Density-matrix bounds for singlet stannylene (SnH₂) as its Sn–H bonds stretch, (6e, 6o)

The model geometry, chosen for the singlet, is C2v, with these bond lengths in Å: each Sn–H 1.78. Angle: H1–Sn–H2 90°. From there Sn–H1 and Sn–H2 are set to r = 1.5, 1.78, 2.1, 2.6, 3, 3.6 and 4.5 Å, the pieces moving rigidly. At each point H is the Coulomb Hamiltonian of 6 electrons in the 6 natural orbitals of a ¹A₁ CASSCF/def2-SVP (core potential on Sn) solution, with 9 inner orbitals (4 a₁, 1 a₂, 2 b₁, 2 b₂) kept full. This finite model is defined by its integrals in double precision, and its lower bounds say nothing about the continuum.

Orbitals at 1.78 Å (C2v labels; main atomic weights):
1 (a₁): σ(Sn–H); H 1s 46%, Sn 5s 39%
2 (b₂): σ(Sn–H); H 1s 60%, Sn 5p 39%
3 (a₁): on Sn; Sn 5s 46%, Sn 5p 45%
4 (b₁): Sn 5pπ
5 (b₂): σ*(Sn–H); Sn 5p 57%, H 1s 40%
6 (a₁): σ*(Sn–H); H 1s 45%, Sn 5p 38%

E(r) is H's lowest singlet eigenvalue, in millihartree (mEh) from −214.466 hartree. The correlation energy will mean its depth below the restricted Hartree–Fock solution of H that is reached from Φ, the closed-shell determinant of these orbitals with most weight in that state. How do the lower bounds hold up along this path, and do MP2 or coupled cluster fall below them?

Energy bounds are rounded outwards (lower ones down, upper ones up), and MP2, CCSD and CCSD(T) energies towards E. The bounds' gaps, and the percentages that follow, come from the printed numbers.

⟨H⟩ is linear in the one- and two-electron density matrices (the moments), so its minimum under conditions that every state obeys is a lower bound, here certified in interval arithmetic. The minimizing moments are called the optimum. With annihilators a, occupations n = a†a and their total N, ⟨B†B⟩ ≥ 0 for any linear combination B of monomials aa (D), a†a† (Q) or a†a (G). For aaa (T1) or a†aa (T2), the three-electron terms cancel in ⟨B†B + BB†⟩ ≥ 0. The moments are spin-invariant, and obey the sum rules ⟨X(N − 6)⟩ = ⟨XS_z⟩ = 0 for X = 1 or a†a.

Full CI gives the trial state Ψ (¹A₁), which is numerically exact, so the gaps below are the lower bounds' own slack.
r | natural occupations | weight of Φ | correlation energy | E ≤
1.5 Å | 1.99 1.98 1.93 0.07 0.02 0.02 | 0.95 | 42.7 | 3.250
1.78 Å | 1.98 1.96 1.93 0.06 0.04 0.03 | 0.94 | 49.5 | −49.947
2.1 Å | 1.97 1.93 1.92 0.06 0.06 0.05 | 0.91 | 61.8 | −28.096
2.6 Å | 1.96 1.83 1.83 0.16 0.16 0.04 | 0.82 | 92.9 | 39.360
3 Å | 1.96 1.69 1.69 0.31 0.31 0.04 | 0.70 | 131 | 81.978
3.6 Å | 1.97 1.39 1.39 0.61 0.61 0.03 | 0.46 | 205 | 113.270
4.5 Å | 1.97 1.12 1.12 0.88 0.88 0.03 | 0.25 | 300 | 122.353

Lower bounds, with each gap as a share of the correlation energy:
r | DQ | DQG | DQG+T1 | DQG+T1+T2
1.5 Å | −24.0 (64%) | 0.64 (6.1%) | 2.807 (1.0%) | 3.241 (0.021%)
1.78 Å | −78.0 (57%) | −52.56 (5.3%) | −50.408 (0.93%) | −49.960 (0.026%)
2.1 Å | −61.7 (54%) | −31.04 (4.8%) | −28.633 (0.87%) | −28.118 (0.036%)
2.6 Å | −12.5 (56%) | 35.39 (4.3%) | 38.413 (1.0%) | 39.292 (0.073%)
3 Å | −5.6 (67%) | 76.77 (4.0%) | 80.597 (1.1%) | 81.808 (0.13%)
3.6 Å | −17.5 (64%) | 107.94 (2.6%) | 112.273 (0.49%) | 113.123 (0.072%)
4.5 Å | −28.2 (50%) | 119.90 (0.82%) | 122.237 (0.039%) | 122.330 (0.0077%)
mean seconds | 0.04 | 0.07 | 0.1 | 0.4

Next is the DQG optimum, uncertified. An eigenvalue is the least value of a condition's mean square over B with coefficients of norm 1 (– if above −10⁻⁵).
r | DQG gap | largest difference from Ψ's occupations | T1 eigenvalue | T2 eigenvalue | gap closed by T1
1.5 Å | 2.61 | 0.0071 | −0.0039 | −0.0050 | 83%
1.78 Å | 2.613 | 0.0074 | −0.0053 | −0.0073 | 82%
2.1 Å | 2.944 | 0.0086 | −0.0077 | −0.011 | 82%
2.6 Å | 3.97 | 0.014 | −0.018 | −0.025 | 76%
3 Å | 5.208 | 0.017 | −0.029 | −0.044 | 73%
3.6 Å | 5.33 | 0.018 | −0.052 | −0.082 | 81%
4.5 Å | 2.453 | 0.029 | −0.067 | −0.11 | 95%

At 1.78 Å, Ψ has the leading weights |222000⟩ 0.938, |220200⟩ 0.027, |112011⟩ 0.0089 (digits are occupations of that point's natural orbitals, in order). The DQG optimum violates T2, for example on orbitals 1 [σ(Sn–H)] and 5, 6 [σ*(Sn–H)]. Take B₁ = a†₆↓a₅↑a₁↓ and B₂ = a†₅↓a₆↑a₁↓ (braces are anticommutators).
rounded mean of | Ψ | DQG
{B₁†, B₁} = n₁↓n₅↑(1−n₆↓) + (1−n₁↓)(1−n₅↑)n₆↓ = n₆↓ + n₁↓n₅↑ − n₁↓n₆↓ − n₅↑n₆↓ | 0.0115 | 0.0145
{B₂†, B₂} = n₁↓(1−n₅↓)n₆↑ + (1−n₁↓)n₅↓(1−n₆↑) | 0.0065 | 0.0017
{B₁†, B₂} = −[n₁↓ + (1−n₁↓)]a†₅↑a†₅↓a₆↓a₆↑ = −a†₅↑a†₅↓a₆↓a₆↑ | −0.0084 | −0.0080
In the last column the cross term's size exceeds the Cauchy–Schwarz limit √(0.0145×0.0017) = 0.0050. For B = B₁ + 2B₂, ⟨B†B + BB†⟩ = 0.0145 + 4×0.0017 − 4×0.0080 = −0.0107, against 0.0039 in Ψ. Alone, this 2×2 block gives E ≥ −52.28, closing 11% of the gap.

That optimum also violates T1, for example on orbitals 1 [σ(Sn–H)], 3 [on Sn], 4 [Sn 5pπ] and 5 [σ*(Sn–H)]. Take B₁ = a₅↑a₄↑a₁↓ and B₂ = a₅↑a₄↑a₃↓.
rounded mean of | Ψ | DQG
{B₁†, B₁} = n₁↓n₄↑n₅↑ + (1−n₁↓)(1−n₄↑)(1−n₅↑) = 1 − n₁↓ − n₄↑ − n₅↑ + n₁↓n₄↑ + n₁↓n₅↑ + n₄↑n₅↑ | 0.0055 | 0.0091
{B₂†, B₂} = n₃↓n₄↑n₅↑ + (1−n₃↓)(1−n₄↑)(1−n₅↑) | 0.0025 | 0.0012
{B₁†, B₂} = [n₄↑n₅↑ − (1−n₄↑)(1−n₅↑)]a†₁↓a₃↓ = −(1 − n₄↑ − n₅↑)a†₁↓a₃↓ | −0.0036 | −0.0058
In the last column the cross term's size exceeds the Cauchy–Schwarz limit √(0.0091×0.0012) = 0.0033. For B = B₁ + 2B₂, ⟨B†B + BB†⟩ = 0.0091 + 4×0.0012 − 4×0.0058 = −0.0093, against 0.0011 in Ψ. Alone, this 2×2 block gives E ≥ −52.43, closing 5.0% of the gap.

At 3.6 Å, where the DQG gap is largest in mEh, Ψ has the leading weights |222000⟩ 0.456, |211110⟩ 0.204, |220200⟩ 0.117. The DQG optimum violates T2, for example on orbitals 2 [σ(Sn–H)] and 4, 5 [σ*(Sn–H)]. Take B₁ = a†₅↓a₄↑a₂↑ and B₂ = a†₄↓a₅↑a₂↑.
rounded mean of | Ψ | DQG
{B₁†, B₁} = n₂↑n₄↑(1−n₅↓) + (1−n₂↑)(1−n₄↑)n₅↓ = n₅↓ + n₂↑n₄↑ − n₂↑n₅↓ − n₄↑n₅↓ | 0.236 | 0.212
{B₂†, B₂} = n₂↑(1−n₄↓)n₅↑ + (1−n₂↑)n₄↓(1−n₅↑) | 0.017 | −0.002
{B₁†, B₂} = −[n₂↑ + (1−n₂↑)]a†₄↑a†₄↓a₅↓a₅↑ = −a†₄↑a†₄↓a₅↓a₅↑ | −0.062 | −0.087
The last column's −0.002 for B₂ is already impossible, and the cross term makes it worse. For B = B₁ + 2B₂, ⟨B†B + BB†⟩ = 0.212 − 4×0.002 − 4×0.087 = −0.144, against 0.056 in Ψ. Alone, this 2×2 block gives E ≥ 108.26, closing 6.0% of the gap.

That optimum also violates T1, for example on orbitals 2, 3 [σ(Sn–H)] and 5 [σ*(Sn–H)]. Take B₁ = a₅↑a₃↓a₃↑ and B₂ = a₅↑a₂↓a₂↑.
rounded mean of | Ψ | DQG
{B₁†, B₁} = n₃↑n₃↓n₅↑ + (1−n₃↑)(1−n₃↓)(1−n₅↑) = 1 − n₃↑ − n₃↓ − n₅↑ + n₃↑n₃↓ + n₃↑n₅↑ + n₃↓n₅↑ | 0.236 | 0.218
{B₂†, B₂} = n₂↑n₂↓n₅↑ + (1−n₂↑)(1−n₂↓)(1−n₅↑) | 0.017 | 0.003
{B₁†, B₂} = [n₅↑ + (1−n₅↑)]a†₃↑a†₃↓a₂↓a₂↑ = a†₃↑a†₃↓a₂↓a₂↑ | 0.062 | 0.092
In the last column the cross term's size exceeds the Cauchy–Schwarz limit √(0.218×0.003) = 0.026. For B = B₁ − 2B₂, ⟨B†B + BB†⟩ = 0.218 + 4×0.003 − 4×0.092 = −0.138, against 0.056 in Ψ. Alone, this 2×2 block gives E ≥ 108.22, closing 5.3% of the gap.

At 4.5 Å, Ψ has the leading weights |222000⟩ 0.254, |211110⟩ 0.241, |220200⟩ 0.175. The DQG optimum violates T2, for example on orbitals 2 [σ(Sn–H)] and 4, 5 [σ*(Sn–H)]. Take B₁ = a†₅↓a₄↑a₂↑ and B₂ = a†₄↓a₅↑a₂↑.
rounded mean of | Ψ | DQG
{B₁†, B₁} = n₂↑n₄↑(1−n₅↓) + (1−n₂↑)(1−n₄↑)n₅↓ = n₅↓ + n₂↑n₄↑ − n₂↑n₅↓ − n₄↑n₅↓ | 0.356 | 0.253
{B₂†, B₂} = n₂↑(1−n₄↓)n₅↑ + (1−n₂↑)n₄↓(1−n₅↑) | 0.000 | −0.009
{B₁†, B₂} = −[n₂↑ + (1−n₂↑)]a†₄↑a†₄↓a₅↓a₅↑ = −a†₄↑a†₄↓a₅↓a₅↑ | −0.013 | −0.114
The last column's −0.009 for B₂ is already impossible, and the cross term makes it worse. For B = B₁ + 2B₂, ⟨B†B + BB†⟩ = 0.253 − 4×0.009 − 4×0.114 = −0.239, against 0.304 in Ψ. Alone, this 2×2 block, the better of two tried, gives E ≥ 120.01, closing 4.5% of the gap.

MP2, CCSD (iterated from the CISD amplitudes) and CCSD(T) are floating-point values for the same H, on the restricted Hartree–Fock solution that Φ relaxes to. A value below a lower bound is marked with the first rung that shows it. A – means that the method was not run, the reference being too poor, or did not converge. A ? means that the printed bounds do not decide. Unmarked values lie above E.
r | HOMO–LUMO gap (hartree) | MP2 | CCSD | CCSD(T)
1.5 Å | 0.42 | 19.7 | 3.313 | 3.283
1.78 Å | 0.42 | −30.3 | −49.850 | −49.895
2.1 Å | 0.41 | −2.2 | −27.956 | −28.022
2.6 Å | 0.37 | 81.8 | 39.434 | 39.333 ?
3 Å | 0.32 | 144.4 | 81.25 < DQG+T1+T2 | 81.15 < DQG+T1+T2
3.6 Å | 0.23 | 207.8 | 104.3 < DQG | 104.5 < DQG
4.5 Å | 0.14 | 224.3 | – | –
CCSD is below this H's exact energy at 3 Å and 3.6 Å, at 3.6 Å by at least 113.123 − 104.3 = 8.823 mEh (4.3% of the correlation energy). CCSD(T) is below this H's exact energy at 3 Å and 3.6 Å, at 3.6 Å by at least 113.123 − 104.5 = 8.623 mEh (4.2% of the correlation energy).

One point's lower bound and another's upper bound enclose E(4.5 Å) − E(1.78 Å), which the trial energies put at 172.3.
conditions | at least | at most | width over that
DQG | 119.90 − (−49.947) = 169.847 | 122.353 − (−52.56) = 174.913 | 2.9%
DQG+T1 | 122.237 − (−49.947) = 172.184 | 122.353 − (−50.408) = 172.761 | 0.33%
DQG+T1+T2 | 122.330 − (−49.947) = 172.277 | 122.353 − (−49.960) = 172.313 | 0.021%
DQG proves that 1.78 Å is the lowest of these points in this orbital space, whereas DQ cannot rule out 2.1 Å.